A lower bound worked in full for HCPH⁺, (4e, 4o)

The model geometry is planar Cs, with these bond lengths in Å: C–P 1.55; C–H1 1.07; P–H2 1.38. Angles: H1–C–P 159°, H2–P–C 150°. Dihedral: H1–C–P–H2 180°. H is the Coulomb Hamiltonian of 4 electrons in the 4 natural orbitals of a ¹A′ CASSCF/cc-pVDZ solution, with 9 inner orbitals (8 a′, 1 a″) kept full.

Orbitals (Cs labels; main atomic weights):
1 (a″): π(C–P); P 3p 53%, C 2p 46%
2 (a′): in-plane π(C–P); P 3p 50%, C 2p 37%
3 (a′): in-plane π*(C–P); C 2p 57%, P 3p 31%
4 (a″): π*(C–P); C 2p 53%, P 3p 46%

With E_pq = Σ_σ a†_pσ a_qσ, and leaving out the constant energy of the nuclei and inner orbitals, H = Σ h_pq E_pq + ½ Σ (pq|rs)(E_pq E_rs − δ_qr E_ps). The integrals below, rounded to whole millihartrees (mEh), define this finite model, whose lower bounds say nothing about the continuum. Those not related to them by permutation symmetry are zero.
h₁₁ = −1805, h₂₂ = −1822, h₃₃ = −1615, h₄₄ = −1564, h₁₄ = 70, h₂₃ = −64
(11|11) = 416, (22|22) = 418, (33|33) = 449, (44|44) = 437, (11|22) = 375, (11|33) = 380, (11|44) = 413, (22|33) = 418, (22|44) = 382, (33|44) = 403
(12|12) = 21, (13|13) = 14, (14|14) = 125, (23|23) = 139, (24|24) = 24, (34|34) = 22
(11|14) = −34, (11|23) = 32, (12|24) = 5, (12|34) = −19, (13|24) = −15, (13|34) = −1, (14|22) = −16, (14|23) = −101, (14|33) = −45, (14|44) = −47, (22|23) = 7, (23|33) = 37, (23|44) = 37, (24|34) = −4

Enclose its lowest singlet energy E by a trial state and a certificate short enough to check.

Energy bounds are rounded outwards (lower ones down, upper ones up), and floors on eigenvalues and the certificate's constant are rounded down. Gaps come from the printed energies.

The determinant Φ with occupations |2200⟩ has E₀ = 2h₁₁ + 2h₂₂ + (11|11) + (22|22) + 4(11|22) − 2(12|12) = −4962. These orthogonal functions have its spin:
E₃₂E₄₁Φ, with squared norm 4 and coupling to Φ −2(13|24) + 4(14|23) = −374
E₃₂²Φ/2, with coupling to Φ (23|23) = 139, lies −2h₂₂ + 2h₃₃ − (22|22) + (33|33) − 4(11|22) + 4(11|33) + 2(12|12) − 2(13|13) = 479 above it
E₄₁²Φ/2, with coupling to Φ (14|14) = 125
E₃₁²E₄₂²Φ/4, with coupling to Φ 0
On Φ and these, H − E₀ has the lower triangle [0; −374, 3002; 139, −366, 479; 125, −366, 0, 525; 0, −374, 125, 139, 1058]. The coefficients 1, 0.08, −0.21, −0.18, 0.07 give E ≤ −4962 − 89.2173/1.107 ≤ −5042.59. Full CI, which is numerically exact, gives E ≤ −5047.942, so the correlation energy E₀ − E is 85.942 mEh.

On 4 electrons, H is a sum over pairs of K = (h + h′)/3 + v, where h and h′ act on the pair's two electrons and v is their repulsion. A singlet has on average 3 singlet and 3 triplet pairs. Each costs at least K's lowest eigenvalue for its spin (the D condition). The normalized pair 11 has 2×(−1805)/3 + 416 = −787.3, and 12 has (−1805 − 1822)/3 + 375 ± 21. Here are K's blocks, as rounded lower triangles, each with a floor on its eigenvalues that was proved by exact elimination.
Singlet 11, 14, 22, 23, 33, 44: [−787.3; −15.1, −585.0; 21.0, 7.1, −796.7; 0, −34.0, −20.3, −588.7; 14.0, −1.4, 139.0, 22.2, −627.7; 125.0, −33.5, 24.0, −5.7, 22.0, −605.7] ≥ −879.6
Singlet 12, 13, 24, 34: [−813.0; 10.7, −746.0; 12.3, −120.0, −722.7; −116.0, −22.7, 11.7, −634.7] ≥ −876.2
Triplet 12, 13, 24, 34: [−855.0; 10.7, −774.0; −2.3, 82.0, −770.7; 86.0, 20.7, 19.7, −678.7] ≥ −892.0
Triplet 14, 23: [−835.0; −4.0, −866.7] ≥ −867.2
So E ≥ −3×879.6 − 3×892.0 = −5314.8, a gap of 311% of the correlation energy.

Holes give the Q condition. The full shell has the Fock elements F₁₁ = −1805 + 416 + 2×375 − 21 + 2×380 − 14 + 2×413 − 125 = 787, F₂₂ = −1822 + 418 + 2×375 − 21 + 2×418 − 139 + 2×382 − 24 = 762, F₃₃ = −1615 + 449 + 2×380 − 14 + 2×418 − 139 + 2×403 − 22 = 1061, F₄₄ = −1564 + 437 + 2×413 − 125 + 2×382 − 24 + 2×403 − 22 = 1098, F₁₄ = −137 and F₂₃ = 122, and the energy tr(h + F) = −3098. Its 4 holes have −F for h and the same repulsion, and form 3 singlet and 3 triplet pairs.
Singlet 11, 14, 22, 23, 33, 44: [−108.7; 16.5, −90.3; 21.0, 7.1, −90.0; 0, −34.0, −47.6, −50.7; 14.0, −1.4, 139.0, −5.2, −258.3; 125.0, −1.9, 24.0, −5.7, 22.0, −295.0] ≥ −360.5
Singlet 12, 13, 24, 34: [−120.3; −8.7, −222.0; 34.7, −120.0, −214.0; −116.0, −0.3, −7.7, −294.7] ≥ −353.7
Triplet 12, 13, 24, 34: [−162.3; −8.7, −250.0; −24.7, 82.0, −262.0; 86.0, −1.7, 0.3, −338.7] ≥ −375.0
Triplet 14, 23: [−340.3; −4.0, −328.7] ≥ −341.6
So E ≥ −3098 − 3×360.5 − 3×375.0 = −5304.5, a gap of 299%.

Subtracting squares first does better. Let γ_pq = ⟨E_pq⟩ and Γ_pq,rs = Σ_στ ⟨a†_pσ a†_qτ a_sτ a_rσ⟩ = Γ_qp,sr = Γ_rs,pq in a real state, so that ⟨H⟩ = Σ h_pq γ_pq + ½ Σ (pr|qs) Γ_pq,rs. ‖B‖² is ⟨B†B⟩ summed over any spin components, P†_pq = a†_p↑a†_q↓ + a†_q↑a†_p↓ (one term if p = q), and σ_pq = a†_p σ a_q with Pauli's matrices.
s₁ = ‖E₂₃ − 0.65E₁₄ + 0.35E₃₂ − 0.31E₄₁‖² = 0.0961γ₁₁ + 0.1225γ₂₂ + γ₃₃ + 0.4225γ₄₄ + 0.5186Γ₁₄,₄₁ + 1.1225Γ₂₃,₃₂ + 0.403Γ₁₁,₄₄ − 1.075Γ₁₂,₄₃ − 1.517Γ₁₃,₄₂ + 0.7Γ₂₂,₃₃
s₂ = ‖P†₂₂ − 0.69P†₂₃ + 0.18P†₁₄ + 0.13P†₃₃‖² = 2.0339 − 0.0324γ₁₁ − 1.4761γ₂₂ − 0.493γ₃₃ − 0.0324γ₄₄ + 1.5594γ₂₃ + 0.0324Γ₁₄,₁₄ + 0.0324Γ₁₄,₄₁ + 0.5Γ₂₂,₂₂ + 0.4761Γ₂₃,₂₃ + 0.4761Γ₂₃,₃₂ + 0.00845Γ₃₃,₃₃ + 0.36Γ₁₄,₂₂ − 0.2484Γ₁₄,₂₃ − 0.2484Γ₁₄,₃₂ + 0.0468Γ₁₄,₃₃ − 1.38Γ₂₂,₂₃ + 0.13Γ₂₂,₃₃ − 0.1794Γ₂₃,₃₃
s₃ = ‖P†₂₂ + 0.94P†₁₁ + 0.25P†₃₃ + 0.21P†₄₄‖² = 1.9902 − 0.8836γ₁₁ − γ₂₂ − 0.0625γ₃₃ − 0.0441γ₄₄ + 0.4418Γ₁₁,₁₁ + 0.5Γ₂₂,₂₂ + 0.03125Γ₃₃,₃₃ + 0.02205Γ₄₄,₄₄ + 0.94Γ₁₁,₂₂ + 0.235Γ₁₁,₃₃ + 0.1974Γ₁₁,₄₄ + 0.25Γ₂₂,₃₃ + 0.21Γ₂₂,₄₄ + 0.0525Γ₃₃,₄₄
s₄ = ‖P†₁₂ + 0.58P†₂₄ − 0.22P†₃₄‖² = 2.7696 − γ₁₁ − 1.3364γ₂₂ − 0.0484γ₃₃ − 0.3848γ₄₄ − 1.16γ₁₄ + 0.2552γ₂₃ + Γ₁₂,₁₂ + Γ₁₂,₂₁ + 0.3364Γ₂₄,₂₄ + 0.3364Γ₂₄,₄₂ + 0.0484Γ₃₄,₃₄ + 0.0484Γ₃₄,₄₃ + 1.16Γ₁₂,₂₄ − 0.44Γ₁₂,₃₄ + 1.16Γ₁₂,₄₂ − 0.44Γ₁₂,₄₃ − 0.2552Γ₂₄,₃₄ − 0.2552Γ₂₄,₄₃
s₅ = ‖E₁₄ − 0.24E₃₃ − 0.19E₃₂ + 0.18E₄₁‖² = 0.0324γ₁₁ + 0.0361γ₂₂ + 0.0576γ₃₃ + γ₄₄ + 0.0912γ₂₃ + 1.0324Γ₁₄,₄₁ + 0.0361Γ₂₃,₃₂ + 0.0576Γ₃₃,₃₃ + 0.36Γ₁₁,₄₄ − 0.38Γ₁₂,₄₃ − 0.0684Γ₁₃,₄₂ − 0.5664Γ₁₃,₄₃ + 0.0912Γ₂₃,₃₃
s₆ = ‖E₃₄ − 0.86E₂₁ + 0.38E₁₂ − 0.37E₄₃‖² = 0.7396γ₁₁ + 0.1444γ₂₂ + 0.1369γ₃₃ + γ₄₄ + 0.884Γ₁₂,₂₁ + 1.1369Γ₃₄,₄₃ − 0.6536Γ₁₁,₂₂ − 2.0012Γ₁₃,₂₄ + 1.3964Γ₁₄,₂₃ − 0.74Γ₃₃,₄₄
s₇ = ‖P†₁₁ − 0.29P†₁₄ + 0.25P†₄₄‖² = 1.2307 − 1.0841γ₁₁ − 0.1466γ₄₄ + 0.725γ₁₄ + 0.5Γ₁₁,₁₁ + 0.0841Γ₁₄,₁₄ + 0.0841Γ₁₄,₄₁ + 0.03125Γ₄₄,₄₄ − 0.58Γ₁₁,₁₄ + 0.25Γ₁₁,₄₄ − 0.145Γ₁₄,₄₄
s₈ = ‖σ₂₃ − σ₁₄ − 0.34σ₃₂ + 0.29σ₄₁‖² = 0.2523γ₁₁ + 0.3468γ₂₂ + 3γ₃₃ + 3γ₄₄ − 2.1682Γ₁₄,₁₄ − 1.0841Γ₁₄,₄₁ − 2.2312Γ₂₃,₂₃ − 1.1156Γ₂₃,₃₂ + 1.74Γ₁₁,₄₄ − 2.52Γ₁₂,₃₄ − 1.26Γ₁₂,₄₃ + 4.3944Γ₁₃,₂₄ + 2.1972Γ₁₃,₄₂ + 2.04Γ₂₂,₃₃
s₉ = ‖E₂₄ − 0.87E₁₃ + 0.08E₄₂‖² = 0.0064γ₂₂ + 0.7569γ₃₃ + γ₄₄ + 0.7569Γ₁₃,₃₁ + 1.0064Γ₂₄,₄₂ − 0.1392Γ₁₂,₃₄ − 1.74Γ₁₄,₃₂ + 0.16Γ₂₂,₄₄
s₁₀ = ‖E₁₂ − 0.96E₄₃ − 0.42E₃₄ + 0.36E₂₁‖² = 0.1296γ₁₁ + γ₂₂ + 0.9216γ₃₃ + 0.1764γ₄₄ + 1.1296Γ₁₂,₂₁ + 1.098Γ₃₄,₄₃ + 0.72Γ₁₁,₂₂ − 2.2224Γ₁₃,₂₄ − 1.5312Γ₁₄,₂₃ + 0.8064Γ₃₃,₄₄

In ⟨H⟩ − 140.6s₁ − 35s₂ − 32s₃ − 9.1s₄ − 89s₅ − 24s₆ − 37.6s₇ − 6s₈ − 41.8s₉ − 7s₁₀, these coefficients change:
constant: −2.0339×35 − 1.9902×32 − 2.7696×9.1 − 1.2307×37.6 ≥ −206.36
γ₁₁: −1805 − 0.0961×140.6 + 0.0324×35 + 0.8836×32 + 9.1 − 0.0324×89 − 0.7396×24 + 1.0841×37.6 − 0.2523×6 − 0.1296×7 ≈ −1762.3
γ₂₂: −1822 − 0.1225×140.6 + 1.4761×35 + 32 + 1.3364×9.1 − 0.0361×89 − 0.1444×24 − 0.3468×6 − 0.0064×41.8 − 7 ≈ −1759.43
γ₃₃: −1615 − 140.6 + 0.493×35 + 0.0625×32 + 0.0484×9.1 − 0.0576×89 − 0.1369×24 − 3×6 − 0.7569×41.8 − 0.9216×7 ≈ −1800.41
γ₄₄: −1564 − 0.4225×140.6 + 0.0324×35 + 0.0441×32 + 0.3848×9.1 − 89 − 24 + 0.1466×37.6 − 3×6 − 41.8 − 0.1764×7 ≈ −1785.88
γ₁₄: 140 + 1.16×9.1 − 0.725×37.6 ≈ 123.3
γ₂₃: −128 − 1.5594×35 − 0.2552×9.1 − 0.0912×89 ≈ −193.02
Γ₁₁,₁₁: 208 − 0.4418×32 − 0.5×37.6 ≈ 175.06
Γ₁₂,₁₂: 375 − 9.1 = 365.9
Γ₁₂,₂₁: 21 − 9.1 − 0.884×24 − 1.1296×7 ≈ −17.22
Γ₁₃,₃₁: 14 − 0.7569×41.8 ≈ −17.64
Γ₁₄,₁₄: 413 − 0.0324×35 − 0.0841×37.6 + 2.1682×6 ≈ 421.71
Γ₁₄,₄₁: 125 − 0.5186×140.6 − 0.0324×35 − 1.0324×89 − 0.0841×37.6 + 1.0841×6 ≈ −37.59
Γ₂₂,₂₂: 209 − 0.5×35 − 0.5×32 = 175.5
Γ₂₃,₂₃: 418 − 0.4761×35 + 2.2312×6 ≈ 414.72
Γ₂₃,₃₂: 139 − 1.1225×140.6 − 0.4761×35 − 0.0361×89 + 1.1156×6 ≈ −32.01
Γ₂₄,₂₄: 382 − 0.3364×9.1 ≈ 378.94
Γ₂₄,₄₂: 24 − 0.3364×9.1 − 1.0064×41.8 ≈ −21.13
Γ₃₃,₃₃: 224.5 − 0.00845×35 − 0.03125×32 − 0.0576×89 ≈ 218.08
Γ₃₄,₃₄: 403 − 0.0484×9.1 ≈ 402.56
Γ₃₄,₄₃: 22 − 0.0484×9.1 − 1.1369×24 − 1.098×7 ≈ −13.41
Γ₄₄,₄₄: 218.5 − 0.02205×32 − 0.03125×37.6 ≈ 216.62
Γ₁₁,₁₄: −68 + 0.58×37.6 ≈ −46.19
Γ₁₁,₂₂: 21 − 0.94×32 + 0.6536×24 − 0.72×7 ≈ 1.57
Γ₁₁,₃₃: 14 − 0.235×32 = 6.48
Γ₁₁,₄₄: 125 − 0.403×140.6 − 0.1974×32 − 0.36×89 − 0.25×37.6 − 1.74×6 ≈ 10.14
Γ₁₂,₂₄: 10 − 1.16×9.1 ≈ −0.56
Γ₁₂,₃₄: −30 + 0.44×9.1 + 2.52×6 + 0.1392×41.8 ≈ −5.06
Γ₁₂,₄₂: −32 − 1.16×9.1 ≈ −42.56
Γ₁₂,₄₃: −202 + 1.075×140.6 + 0.44×9.1 + 0.38×89 + 1.26×6 ≈ −5.47
Γ₁₃,₂₄: −38 + 2.0012×24 − 4.3944×6 + 2.2224×7 ≈ −0.78
Γ₁₃,₄₂: −202 + 1.517×140.6 + 0.0684×89 − 2.1972×6 ≈ 4.19
Γ₁₃,₄₃: −90 + 0.5664×89 ≈ −39.59
Γ₁₄,₂₂: 10 − 0.36×35 = −2.6
Γ₁₄,₂₃: −38 + 0.2484×35 − 1.3964×24 + 1.5312×7 ≈ −52.1
Γ₁₄,₃₂: −30 + 0.2484×35 + 1.74×41.8 ≈ 51.43
Γ₁₄,₃₃: −2 − 0.0468×35 ≈ −3.64
Γ₁₄,₄₄: −94 + 0.145×37.6 ≈ −88.55
Γ₂₂,₂₃: 14 + 1.38×35 = 62.3
Γ₂₂,₃₃: 139 − 0.7×140.6 − 0.13×35 − 0.25×32 − 2.04×6 = 15.79
Γ₂₂,₄₄: 24 − 0.21×32 − 0.16×41.8 ≈ 10.59
Γ₂₃,₃₃: 74 + 0.1794×35 − 0.0912×89 ≈ 72.16
Γ₂₄,₃₄: 74 + 0.2552×9.1 ≈ 76.32
Γ₂₄,₄₃: −8 + 0.2552×9.1 ≈ −5.68
Γ₃₃,₄₄: 22 − 0.0525×32 + 0.74×24 − 0.8064×7 ≈ 32.44
Sharing each, unrounded, among its equal moments gives new integrals, and a new K.
Singlet 11, 14, 22, 23, 33, 44: [−824.74; −3.60, −798.60; 1.57, −1.84, −821.95; 0, −0.34, −1.44, −803.89; 6.48, −2.57, 15.79, 5.53, −764.12; 10.14, −33.55, 10.59, −5.66, 32.44, −757.35] ≥ −826.67
Singlet 12, 13, 24, 34: [−825.23; −0.17, −825.21; −1.01, 1.71, −823.96; −5.26, −0.25, 3.15, −806.28] ≥ −826.68
Triplet 12, 13, 24, 34: [−790.78; −0.17, −789.93; 0.45, −2.49, −781.70; 0.21, −1.75, 8.83, −779.46] ≥ −790.83
Triplet 14, 23: [−723.42; −51.76, −739.88] ≥ −784.07
So E ≥ −206.36 − 3×826.68 − 3×790.83 = −5058.89, a gap of 13%, and with the short trial state −5058.89 ≤ E ≤ −5042.59.

What each square buys, with the weights optimized afresh each time:
square | E ≥ with those up to it | E ≥ with all but it
s₁ | −5138.4 | −5281
s₂ | −5111.1 | −5090.2
s₃ | −5090.6 | −5075.3
s₄ | −5081.0 | −5069.0
s₅ | −5079.6 | −5077.3
s₆ | −5072.8 | −5072.1
s₇ | −5070.1 | −5066.9
s₈ | −5068.6 | −5067.4
s₉ | −5062.4 | −5068.3
s₁₀ | −5057.9 | −5062.4

A semidefinite program over all squares of aa, a†a† and a†a (DQG) certifies −5052.17 (a gap of 4.9%, in 0.01 s). Adding T1 and T2′, the sums of two squares of cubic operators whose three-electron terms cancel, gives −5049.034 (a gap of 1.3%, in 0.04 s).